Quantum Max Cut on a graph with 6 vertices and 13 edges, with weights

On 6 qubits, hᵢⱼ = (1 − SWAPᵢⱼ)/2 projects on a singlet. Bound the top eigenvalue λ of Σ w hᵢⱼ over the 13 edges:
w = 3 on 1–3, 1–5, 2–3, 2–5, 3–4, 3–5, 3–6, 4–5, 5–6
w = 1 on 1–2, 1–4, 2–6, 4–6

Bounds are rounded outwards (lower ones down, upper ones up). Percentages come from the printed bounds, and the share of λ that the matching achieves is rounded down.

Any state's score bounds λ from below. A maximum cut, {1,2,4,6} | {3,5}, misses 1–2, 1–4, 2–6, 3–5, 4–6, and scores 24/2 as a product state. Singlets on the matching 1–2, 3–6, 4–5 leave 1/4 on the other edges, and score 7 + 24/4 = 13.

From above, a star of d edges has Σh ≤ (d+1)/2, so the positive parts of 2⟨h⟩ − 1 form a fractional matching. Its dual, yᵢ + yⱼ ≥ w with y = 5/2 on {3,5} and 1/2 on {1,2,4,6}, gives λ ≤ (31 + 7)/2 = 19.

Squares of Hermitian operators are nonnegative, and expand by h² = h and {hᵢⱼ, hᵢₖ} = (hᵢⱼ + hᵢₖ − hⱼₖ)/2. Images are under the 16 symmetries generated by (2 4), (3 5) and (1 2)(4 6).
  (5 − 2(h₁₃ + h₂₃ + h₃₄ + h₃₆) − 3h₃₅)² = 25 − 7(h₁₃ + h₂₃ + h₃₄ + h₃₆) − 9h₃₅ − 2(h₁₂ + h₁₄ + h₁₆ + h₂₄ + h₂₆ + h₄₆) − 3(h₁₅ + h₂₅ + h₄₅ + h₅₆), weight 3, 2 images
The weighted sum is ≥ 0, with constant 2×3×25 = 150. Dropping non-edges, each coefficient of −h should reach 10w:
  1–2, 1–4, 2–6, 4–6: 2×3×2 = 12
  8 edges like 1–3: 3×7 + 3×3 = 30
  3–5: 2×3×9 = 54
So λ ≤ 150/10 = 15.

An eigenstate of total spin 1 attains this, so λ = 15 exactly, and the stars are 27% off. At level k of a hierarchy, a semidefinite program finds the best sum of squares of degree-k polynomials in Paulis or swaps:
  Pauli level 1 (4 moments): λ ≤ 20.5001, 37% off
  swap level 1 (12 moments): λ ≤ 15.00001, <0.001% off

Total spin 3 scores 0. For each lower total spin S, the top eigenvalue, and its bound from swap level 1 with ⟨hS²⟩ = S(S+1)⟨h⟩ imposed:
  S = 2, irrep [5,1], dimension 6 − 1 = 5: 9; bound 9.001
  S = 1, irrep [4,2], dimension 15 − 6 = 9: 15; bound 15.001
  S = 0, irrep [3,3], dimension 20 − 15 = 5: 14; bound 14.001
Only S = 1 has a bound reaching λ.

By the printed squares alone, the matching achieves 13/15 ≥ 86.6% of λ.